Which solvable potential comes closest to a string-breaking potential for bottomonium?

In the continuum in three dimensions, H = −0.2∇² + V(r), in GeV and GeV⁻¹, for two quarks of mass 5, with V(r) = −0.5/r + (1 − e^(−0.2r)). With n radial nodes, bound the levels (n = 0, ℓ = 0), (n = 0, ℓ = 1), (n = 1, ℓ = 0) and (n = 0, ℓ = 2) by pointwise comparison with solvable potentials. Errors, in brackets, are relative to the binding energy below V(∞) = 1.

Bounds are rounded outwards (lower ones down, upper ones up). Errors and the gap come from the printed numbers.

Let U be V plus the centrifugal term. If U − W ≥ c everywhere, min–max puts each level above c plus W's level, and U − W ≤ c puts it below. Each c is proved in interval arithmetic, for rounded parameters. Only some of the forms tried are listed. On each side the last is the best, leaving aside any that barely improves on a simpler one. Errors are measured from the middle of the node count's interval.

For n = 0, ℓ = 0, U = −0.5/r + (1 − e^(−0.2r)), and a validated node count gives −0.12683 < E < −0.12682.
- The Coulomb form, W = 0.2[s(s − 1)/r² − b/r], has the level 0.2[−b²/(2n + 2s)²]. With s = 1 and b = 2.91: W = −0.582/r and U − W ≥ 0.2477, tightest at r ≈ 0.68. Adding 0.2[−(2.91/2)²] ≈ −0.4234 gives E ≥ −0.176 (4.4%).
- From below, the search found no gain from moving s away from 1 in the Coulomb form.
- The oscillator form, W = 0.2[s(s − 1)/r² + b²r²], has the level 0.2[b(4n + 2s + 1)]. With s = 1 and b = 1.01: W = 0.20402r² and U − W ≤ −0.496, tightest at r ≈ 1.2. Adding 0.2[1.01·3] ≈ 0.606 gives E ≤ 0.11 (21%).
- The trigonometric Rosen–Morse form, W = 0.2[s(s − 1)α²/sin²(αr) − bα cot(αr)], has the level 0.2[−b²/(2n + 2s)² + α²(n + s)²] inside a wall at π/α. With α = 0.82, s = 1.01 and b = 2.61: W = 0.001358248/sin²(0.82r) − 0.42804 cot(0.82r) and U − W ≤ 0.07937, tightest at r ≈ 1.2. Adding 0.2[0.8282² − (2.61/2.02)²] ≈ −0.19671 gives E ≤ −0.1173 (0.85%).
- From above, the search found no gain from moving s away from 1 in the oscillator form.
The gap is 5.2%. This is how far the two best curves lie from U:
r | 0.2 | 0.45 | 0.88 | 1.5 | 2.3
probability inside r | 2% | 15% | 50% | 85% | 98%
Coulomb, below | 0.2015 | 0.0206 | 0.0069 | 0.0661 | 0.1567
trigonometric Rosen–Morse, above | 0.0046 | 0.0080 | 0.0028 | 0.0033 | 0.0691

For n = 0, ℓ = 1, U = −0.5/r + (1 − e^(−0.2r)) + 0.4/r², and a validated node count gives 0.31210 < E < 0.31211.
- Coulomb, with s = 2 and b = 4.61: W = 0.4/r² − 0.922/r and U − W ≥ 0.5364, tightest at r ≈ 1.7. Adding 0.2[−(4.61/4)²] ≈ −0.2657 gives E ≥ 0.270 (6.1%).
- The Pöschl–Teller form, W = 0.2[α²s(s − 1)/sinh²(αr) − α²b(b + 1) sech²(αr)], has the level 0.2[−α²(b − s − 2n)²] if b > s + 2n. With α = 0.44, s = 1.55 and b = 3.71: W = 0.0330088/sinh²(0.44r) − 0.676597152 sech²(0.44r) and U − W ≥ 0.4819, tightest at r ≈ 1.0 and 2.5. Adding 0.2[−(0.44·2.16)²] ≈ −0.1807 gives E ≥ 0.301 (1.6%).
- Kratzer, with s = 3.66 and b = 13.9: W = 1.94712/r² − 2.78/r and U − W ≤ 1.0957, tightest at r ≈ 1.6 and 16. Adding 0.2[−(13.9/7.32)²] ≈ −0.7212 gives E ≤ 0.375 (9.1%).
- Pöschl–Teller, with α = 0.27, s = 2 and b = 8.6: W = 0.02916/sinh²(0.27r) − 1.2037248 sech²(0.27r) and U − W ≤ 1.0008, tightest at r ≈ 2.1 and ∞. Adding 0.2[−(0.27·6.6)²] ≈ −0.6351 gives E ≤ 0.366 (7.8%).
- Trigonometric Rosen–Morse, with α = 0.42, s = 2.22 and b = 4.46: W = 0.095552352/sin²(0.42r) − 0.37464 cot(0.42r) and U − W ≤ 0.34553, tightest at r ≈ 0.99 and 2.6. Adding 0.2[0.9324² − (4.46/4.44)²] ≈ −0.02793 gives E ≤ 0.3176 (0.80%).

For n = 1, ℓ = 0, U = −0.5/r + (1 − e^(−0.2r)), and a validated node count gives 0.3786 < E < 0.3787.
- Coulomb, with s = 1 and b = 4.63: W = −0.926/r and U − W ≥ 0.5387, tightest at r ≈ 1.7. Adding 0.2[−(4.63/4)²] ≈ −0.2680 gives E ≥ 0.270 (17%).
- Pöschl–Teller, with α = 0.77, s = 0.63 and b = 3.3: W = −0.027640998/sinh²(0.77r) − 1.6826502 sech²(0.77r) and U − W ≥ 0.3331, tightest at r ≈ 0.19 and 2.5. Adding 0.2[−(0.77·0.67)²] ≈ −0.0532 gives E ≥ 0.279 (16%).
- Oscillator, with s = 1 and b = 0.353: W = 0.0249218r² and U − W ≤ 0.0614, tightest at r ≈ 3.1. Adding 0.2[0.353·7] ≈ 0.4942 gives E ≤ 0.556 (29%).
- Pöschl–Teller, with α = 0.22, s = 1 and b = 10.1: W = −1.0852248 sech²(0.22r) and U − W ≤ 1.0094, tightest at r ≈ 2.7 and ∞. Adding 0.2[−(0.22·7.1)²] ≈ −0.4880 gives E ≤ 0.522 (23%).
- Trigonometric Rosen–Morse, with α = 0.5, s = 1.09 and b = 3.22: W = 0.004905/sin²(0.5r) − 0.322 cot(0.5r) and U − W ≤ 0.3026, tightest at r ≈ 0.30 and 3.1. Adding 0.2[1.045² − (3.22/4.18)²] ≈ 0.0997 gives E ≤ 0.403 (3.9%).

For n = 0, ℓ = 2, U = −0.5/r + (1 − e^(−0.2r)) + 1.2/r², and a validated node count gives 0.50974 < E < 0.50975.
- Coulomb, with s = 3 and b = 6.73: W = 1.2/r² − 1.346/r and U − W ≥ 0.7305, tightest at r ≈ 2.7. Adding 0.2[−(6.73/6)²] ≈ −0.2516 gives E ≥ 0.478 (6.5%).
- Pöschl–Teller, with α = 0.28, s = 2.48 and b = 5.96: W = 0.057551872/sinh²(0.28r) − 0.650431488 sech²(0.28r) and U − W ≥ 0.6959, tightest at r ≈ 1.8 and 3.7. Adding 0.2[−(0.28·3.48)²] ≈ −0.18989 gives E ≥ 0.5060 (0.76%).
- Pöschl–Teller, with α = 0.21, s = 3 and b = 10.3: W = 0.05292/sinh²(0.21r) − 1.0265598 sech²(0.21r) and U − W ≤ 1.0078, tightest at r ≈ 3.0. Adding 0.2[−(0.21·7.3)²] ≈ −0.4700 gives E ≤ 0.538 (5.8%).
- Kratzer, with s = 4.97 and b = 17.3: W = 3.94618/r² − 3.46/r and U − W ≤ 1.1381, tightest at r ≈ 2.5 and 13. Adding 0.2[−(17.3/9.94)²] ≈ −0.6058 gives E ≤ 0.533 (4.7%).
- Trigonometric Rosen–Morse, with α = 0.26, s = 3.53 and b = 7.42: W = 0.120745768/sin²(0.26r) − 0.38584 cot(0.26r) and U − W ≤ 0.56499, tightest at r ≈ 1.8 and 3.8. Adding 0.2[0.9178² − (7.42/7.06)²] ≈ −0.05245 gives E ≤ 0.5126 (0.58%).

By these comparisons, the step from (n = 0, ℓ = 1) up to (n = 1, ℓ = 0) is between −0.04 and 0.11, which leaves their order open.